One electron in S₂O₂⁴⁷⁺, with neighbouring nuclei 1.2 bohr apart

Nuclei of charges 16, 16, 8 and 8 are fixed in order round a rectangle whose first side is 1.2 bohr and whose second is 4/3 as long. In atomic units and in the continuum, an electron has h = −∇²/2 − Σ Zₖ/rₖ. Bound its lowest level E.

Final and intermediate bounds are rounded outwards (lower ones down, upper ones up), with their coefficients rounded in the safe direction and distances between nuclei down. Gaps come from the printed bounds.

1. The united atom. With kinetic shares 1/3, 1/3, 1/6, 1/6, h is an average of atoms of charge 48, so E ≥ −48²/2 = −1152.

2. A ball around each nucleus. For any vector field F, −∇² ≥ div F − F². Take F outward, of size Z(1 − x²) with x = r/a, in disjoint balls of radius a, and zero outside. In a ball that leaves the potential −W, with W ≤ Z²(1 − x²)²/2 + 2Zx/a + Σ Zₖ/(dₖ − ax), summed over the other nuclei at distances dₖ. That sum is convex, so it lies below its chord. The resulting quartic is convex for x ≥ 0.6, and below that x² − x⁴/2 ≥ 0.82x². Outside the balls the attraction is harmonic, so it peaks on a surface, where it's below W. Hence E ≥ −max W.
Nuclei 1 and 2, a = 0.6: the chord runs from 16/1.2 + 8/1.6 + 8/2 ≤ 22.34 to 16/0.6 + 8 + 8/1.4 ≤ 40.39, so
W ≤ 150.34 + 71.39x − 256x² + 128x⁴ ≤ max(150.34 + 71.39²/(4·209.92), 93.73) ≤ 156.5.
Nuclei 3 and 4, a = 0.6: the chord runs from 8/1.2 + 16/1.6 + 16/2 ≤ 24.67 to 8/0.6 + 16 + 16/1.4 ≤ 40.77, so
W ≤ 56.67 + 42.77x − 64x² + 32x⁴ ≤ max(56.67 + 42.77²/(4·52.48), 67.44) ≤ 67.5.
So E ≥ −156.5.

3. A trial state. Put e^(−s) at nucleus 1, with s = 16r. Its kinetic energy is (1/2)·16², and its potential is 16·v(s), with v = 1/s − (1/s + 1)e^(−2s).
Charge 16 at the centre: v = 1.
Charge 16 at distance 1.2: s = 19.2 and v ≥ 0.052083.
Charge 8 at distance 1.6: s = 25.6 and v ≥ 0.039062.
Charge 8 at distance 2: s = 32 and v ≥ 0.031249.
So E ≤ (1/2)·16² − 16·(16 + 16·0.052083 + 8·0.039062 + 8·0.031249) ≤ −150.3.

Result: −156.5 ≤ E ≤ −150.3. Relative to the trial state's total binding, 150.3, the gaps are 666% (united atom) and 4.1% (balls). The nuclei repel by 320/1.2 + 256/1.6 + 256/2 ≥ 554.6, so the total is at least 398.1, above the −128 of separated nuclei.

Second case. Nuclei of charges 16, 16, 8 and 8 are fixed in order round a rectangle whose first side is 1.65 bohr and whose second is 4/3 as long.

1. The united atom. As in the last case.

2. A ball around each nucleus.
Nuclei 1 and 2, a = 0.825: the chord runs from 16/1.65 + 8/2.2 + 8/2.75 ≤ 16.25 to 16/0.825 + 8/1.375 + 8/1.925 ≤ 29.37, so
W ≤ 144.25 + 51.91x − 256x² + 128x⁴ ≤ max(144.25 + 51.91²/(4·209.92), 68.16) ≤ 147.5.
Nuclei 3 and 4, a = 0.825: the chord runs from 8/1.65 + 16/2.2 + 16/2.75 ≤ 17.94 to 8/0.825 + 16/1.375 + 16/1.925 ≤ 29.65, so
W ≤ 49.94 + 31.11x − 64x² + 32x⁴ ≤ max(49.94 + 31.11²/(4·52.48), 49.05) ≤ 54.6.
So E ≥ −147.5.

3. A trial state. Put e^(−s) at nucleus 1, with s = 16r. Its kinetic energy is (1/2)·16², and its potential is 16·v(s), with v = 1/s − (1/s + 1)e^(−2s).
Charge 16 at the centre: v = 1.
Charge 16 at distance 1.65: s = 26.4 and v ≥ 0.037878.
Charge 8 at distance 2.2: s = 35.2 and v ≥ 0.028409.
Charge 8 at distance 2.75: s = 44 and v ≥ 0.022727.
So E ≤ (1/2)·16² − 16·(16 + 16·0.037878 + 8·0.028409 + 8·0.022727) ≤ −144.2.

Result: −147.5 ≤ E ≤ −144.2. Relative to the trial state's total binding, 144.2, the gaps are 699% (united atom) and 2.3% (balls). The nuclei repel by 320/1.65 + 256/2.2 + 256/2.75 ≥ 403.3, so the total is at least 255.8, above the −128 of separated nuclei.

Third case. Nuclei of charges 16, 16, 8 and 8 are fixed in order round a rectangle whose first side is 2 bohr and whose second is 4/3 as long.

1. The united atom. As in the last case.

2. A ball around each nucleus.
Nuclei 1 and 2, a = 1: the chord runs from 16/2 + 8/2.666 + 8/3.333 ≤ 13.41 to 16 + 8/1.666 + 8/2.333 ≤ 24.24, so
W ≤ 141.41 + 42.83x − 256x² + 128x⁴ ≤ max(141.41 + 42.83²/(4·209.92), 56.24) ≤ 143.6.
Nuclei 3 and 4, a = 1: the chord runs from 8/2 + 16/2.666 + 16/3.333 ≤ 14.81 to 8 + 16/1.666 + 16/2.333 ≤ 24.47, so
W ≤ 46.81 + 25.66x − 64x² + 32x⁴ ≤ max(46.81 + 25.66²/(4·52.48), 40.47) ≤ 50.0.
So E ≥ −143.6.

3. A trial state. Put e^(−s) at nucleus 1, with s = 16r. Its kinetic energy is (1/2)·16², and its potential is 16·v(s), with v = 1/s − (1/s + 1)e^(−2s).
Charge 16 at the centre: v = 1.
Charge 16 at distance 2: s = 32 and v ≥ 0.031249.
Charge 8 at distance 2·4/3: s ≤ 42.667 and v ≥ 0.023437.
Charge 8 at distance 2·5/3: s ≤ 53.334 and v ≥ 0.018749.
So E ≤ (1/2)·16² − 16·(16 + 16·0.031249 + 8·0.023437 + 8·0.018749) ≤ −141.3.

Result: −143.6 ≤ E ≤ −141.3. Relative to the trial state's total binding, 141.3, the gaps are 715% (united atom) and 1.6% (balls). A Gaussian basis gives −141.4 (uncertified), 2.2 above the lower bound and 0.1 below the upper. The nuclei repel by 320/2 + 256/(2·4/3) + 256/(2·5/3) = 332.8, so the total is at least 189.2, above the −128 of separated nuclei.